Building Bazley's bound for ¹Σ⁺, ³Σ⁺ and ³Π in LiH₄⁵⁺ (line, R = 1.5 bohr)

Two electrons move in the continuum around fixed nuclei: H(1), Li, H(2), H(3) and H(4) lie on a line in that order, with spacing R, where R = 1.5. In atomic units Ĥ = h₁ + h₂ + 1/r₁₂, with h = −∇²/2 − 1/r_H(1) − 3/r_Li − 1/r_H(2) − 1/r_H(3) − 1/r_H(4). Energies omit the nuclear repulsion, 2·1/1.5 + 2·3/1.5 + 2·1/3 + 3/3 + 1/4.5 + 3/4.5 + 1/6 ≈ 8.056. The point group is C∞v, of whose rotations about the z axis only multiples of 45° are used to sort the states. In each of the sectors ¹Σ⁺ (totally symmetric), ³Σ⁺ and ³Π (transforming like x), the levels are E₀ ≤ E₁ ≤ …, with each multiplet counted once. Which configurations carry the lower bound on E₀?

Bounds are rounded outwards (lower ones down, upper ones up). Gaps and percentages come from the printed numbers.

The states of h below −1.41 are counted by the eigenvalues above 1 of its Birman–Schwinger kernel. Expanding that in 1425 Sturmians, with a bound on the rest, shows that eigenvalue number 19 is at most 0.976, so there are only 18: 8×σ + 4×π + δ. Gaussian orbitals |i⟩ approximate those, and 7×σ + 3×π + δ more, marked °, allow for correlation. Bounds on their residuals prove h ≥ Σ eᵢ|i⟩⟨i| − 1.41(1 − P), where P projects on all 33. These are the main ones used below, with their radius about the centre of charge, their mean inverse distance from each kind of centre (which shows where they sit) and their e:

orbital | √⟨r²⟩ | ⟨1/r_H(1)⟩ | ⟨1/r_Li⟩ | ⟨1/r_H(2)⟩ | ⟨1/r_H(3)⟩ | ⟨1/r_H(4)⟩ | e
1σ | 1.21 | 0.67 | 2.99 | 0.68 | 0.34 | 0.22 | −6.396
2σ | 1.32 | 0.42 | 0.74 | 1.31 | 0.66 | 0.33 | −3.506
3σ | 2.40 | 1.13 | 0.80 | 0.46 | 0.42 | 0.25 | −2.971
1π | 1.76 | 0.52 | 0.86 | 0.59 | 0.34 | 0.23 | −2.738
4σ | 2.4 | 0.34 | 0.55 | 0.61 | 0.98 | 0.66 | −2.673
5σ | 2.5 | 0.45 | 0.54 | 0.61 | 0.45 | 0.46 | −2.108
2π | 2.3 | 0.38 | 0.48 | 0.56 | 0.49 | 0.32 | −2.017
6σ | 3.0 | 0.37 | 0.44 | 0.53 | 0.53 | 0.72 | −1.880
3π | 3.2 | 0.41 | 0.44 | 0.40 | 0.34 | 0.28 | −1.626
8σ | 3.9 | 0.53 | 0.49 | 0.31 | 0.26 | 0.21 | −1.529
4π | 3.3 | 0.30 | 0.40 | 0.36 | 0.37 | 0.32 | −1.472
11σ° | 2.1 | 0.48 | 1.14 | 0.94 | 0.49 | 0.34 | −0.806
7π° | 2.4 | 0.49 | 1.22 | 0.54 | 0.31 | 0.22 | −0.567
13σ° | 2.6 | 0.55 | 2.02 | 0.66 | 0.36 | 0.34 | −0.393
15σ° | 1.9 | 1.05 | 1.15 | 1.15 | 0.55 | 0.31 | 0.982

Without repulsion a configuration has its bare energy, the sum of its e. A state with an electron outside P is only known to lie above −6.396 − 1.41 = −7.806, a ceiling on every bound from these orbitals. Bazley's projection restores part of the repulsion: by Cauchy–Schwarz, 1/r₁₂ is at least the operator that is (Q r₁₂ Q)⁻¹ on a set Q of configurations and 0 elsewhere, so that replacement lowers every level. A bound is set either by an eigenvalue of the matrix inside Q or by something left outside. Q starts from the lowest configuration. Each later step adds the lowest one outside if that holds the bound down, and otherwise the one that gains most at that step. The first few give a certificate: with their bare energies D on a diagonal and a rounded matrix M ≥ Q r₁₂ Q, completing squares in D + M⁻¹ − x leaves as many negative ones as there are eigenvalues below x. That is done with the exact M⁻¹ and shown rounded, without terms under 0.0005, and rounding M and x can leave it a little below the table's row for the same configurations. The conclusions use each table's last row, and not these short certificates.

¹Σ⁺ has 15·16/2 (σ⊗σ) + 7·8/2 (π⊗π) + 2·3/2 (δ⊗δ) = 151 configurations. From above, 256 correlated Gaussians give −11.0742, which leaves 1.7178 to recover from bare (1σ)².

added to Q | its bare energy | bound set by | E₀ ≥ | recovered
(1σ)² | −6.396 − 6.396 = −12.792 | Q's matrix | −11.426 | 79.5%
1σ 3σ | −6.396 − 2.971 = −9.367 | Q's matrix | −11.405 | 80.7%
1σ 4σ | −6.396 − 2.673 = −9.069 | Q's matrix | −11.387 | 81.8%
1σ 13σ° | −6.396 − 0.393 = −6.789 | Q's matrix | −11.368 | 82.9%
1σ 8σ | −6.396 − 1.529 = −7.925 | Q's matrix | −11.350 | 83.9%
1σ 2σ | −6.396 − 3.506 = −9.902 | Q's matrix | −11.341 | 84.5%
1σ 15σ° | −6.396 + 0.982 = −5.414 | Q's matrix | −11.333 | 84.9%
all 151 |  | Q's matrix | −11.218 | 91.6%

For the first three, with x = −11.39:

rows of M | rows of M⁻¹, to four decimals | diagonal of D + M⁻¹ − x
0.733  −0.160  −0.137 | 1.4138  0.1494  0.0904 | 0.0118
−0.160  1.791  −0.457 | 0.1494  0.5975  0.1013 | 2.6205
−0.137  −0.457  2.898 | 0.0904  0.1013  0.3653 | 2.6863

The quadratic form is about 2.686(v₃ + 0.034v₁ + 0.038v₂)² + 2.617(v₂ + 0.056v₁)² + 0.0006v₁². Outside Q nothing is below 1σ 2σ at −9.902, so E₀ ≥ −11.39, against the table's −11.387.

³Σ⁺ has 15·14/2 (σ⊗σ) + 7·6/2 (π⊗π) + 2·1/2 (δ⊗δ) = 127 configurations. From above, 256 correlated Gaussians give −9.3048, which leaves 0.5972 to recover from bare 1σ 2σ.

added to Q | its bare energy | bound set by | E₀ ≥ | recovered
1σ 2σ | −6.396 − 3.506 = −9.902 | 1σ 3σ | −9.367 | 89.6%
1σ 3σ | −6.396 − 2.971 = −9.367 | Q's matrix | −9.354 | 91.8%
1σ 4σ | −6.396 − 2.673 = −9.069 | Q's matrix | −9.344 | 93.4%
1σ 6σ | −6.396 − 1.880 = −8.276 | Q's matrix | −9.338 | 94.4%
2σ 3σ | −3.506 − 2.971 = −6.477 | Q's matrix | −9.333 | 95.3%
1σ 11σ° | −6.396 − 0.806 = −7.202 | Q's matrix | −9.329 | 95.9%
2σ 13σ° | −3.506 − 0.393 = −3.899 | Q's matrix | −9.328 | 96.1%
all 127 |  | Q's matrix | −9.313 | 98.6%

For the first three, with x = −9.344:

rows of M | rows of M⁻¹, to four decimals | diagonal of D + M⁻¹ − x
1.822  −0.278  −0.467 | 0.5802  0.0667  0.0825 | 0.0222
−0.278  1.856  0.455 | 0.0667  0.5679  −0.0779 | 0.5449
−0.467  0.455  2.918 | 0.0825  −0.0779  0.3680 | 0.6430

The quadratic form is about 0.643(v₃ + 0.128v₁ − 0.121v₂)² + 0.535(v₂ + 0.143v₁)² + 0.0006v₁². Outside Q nothing is below 1σ 5σ at −8.504, so E₀ ≥ −9.344.

³Π has 15·7 (σ⊗π) + 7·2 (π⊗δ) = 119 configurations. From above, 256 correlated Gaussians give −8.4314, which leaves 0.7026 to recover from bare 1σ 1π.

added to Q | its bare energy | bound set by | E₀ ≥ | recovered
1σ 1π | −6.396 − 2.738 = −9.134 | Q's matrix | −8.500 | 90.2%
1σ 3π | −6.396 − 1.626 = −8.022 | Q's matrix | −8.492 | 91.4%
1σ 7π° | −6.396 − 0.567 = −6.963 | Q's matrix | −8.484 | 92.5%
1σ 4π | −6.396 − 1.472 = −7.868 | Q's matrix | −8.474 | 93.9%
3σ 1π | −2.971 − 2.738 = −5.709 | Q's matrix | −8.472 | 94.2%
1π 4σ | −2.738 − 2.673 = −5.411 | Q's matrix | −8.470 | 94.5%
1π 5σ | −2.738 − 2.108 = −4.846 | Q's matrix | −8.469 | 94.6%
all 119 |  | Q's matrix | −8.444 | 98.2%

For the first three, with x = −8.486:

rows of M | rows of M⁻¹, to four decimals | diagonal of D + M⁻¹ − x
1.579  −0.317  −0.194 | 0.6610  0.0836  0.0891 | 0.0130
−0.317  2.966  −0.430 | 0.0836  0.3595  0.0927 | 0.8235
−0.194  −0.430  1.843 | 0.0891  0.0927  0.5736 | 2.0966

The quadratic form is about 2.097(v₃ + 0.042v₁ + 0.044v₂)² + 0.819(v₂ + 0.097v₁)² + 0.0015v₁². Outside Q nothing is below 1σ 2π at −8.413, so E₀ ≥ −8.486, against the table's −8.484.

Taking out of the full Q every configuration with an orbital of one symmetry lowers the bounds by:

orbitals | ¹Σ⁺ | ³Σ⁺ | ³Π
σ | 1.574 (to bare (1σ)²) | 0.589 (to bare 1σ 2σ) | 0.690 (to bare 1σ 1π)
π | 0.036 | 0.003 | 0.690 (to bare 1σ 1π)
δ | 0.001 | under 0.001 | 0.006

The full bounds took 48 s. In the vector that attains each (uncertified), the slack comes from the projected repulsion and from replacing h by e. Those two parts reach from the unrounded bound up to that vector's own true energy, and so need not add up to the gap to the Gaussians' upper bound. That gap is also given relative to the ionization energy (the ion's ground energy, from a separate trial function, less this level's upper bound: −6.393 + 11.074 = 4.681 for ¹Σ⁺, −6.393 + 9.304 = 2.911 for ³Σ⁺, −6.393 + 8.431 = 2.038 for ³Π).

sector | leading weights | true − projected repulsion | ⟨h₁ + h₂⟩ − bare | gap
¹Σ⁺ | (1σ)² 0.979, 1σ 3σ 0.0061, 1σ 4σ 0.0039 | 1.6413 − 1.4903 = 0.1510 | 0.0124 | 0.1438 (3.1%)
³Σ⁺ | 1σ 2σ 0.933, 1σ 4σ 0.033, 1σ 3σ 0.029 | 0.5413 − 0.5375 = 0.0038 | 0.0050 | 0.0082 (0.28%)
³Π | 1σ 1π 0.948, 1σ 2π 0.026, 1σ 3π 0.014 | 0.6439 − 0.6363 = 0.0076 | 0.0082 | 0.0126 (0.62%)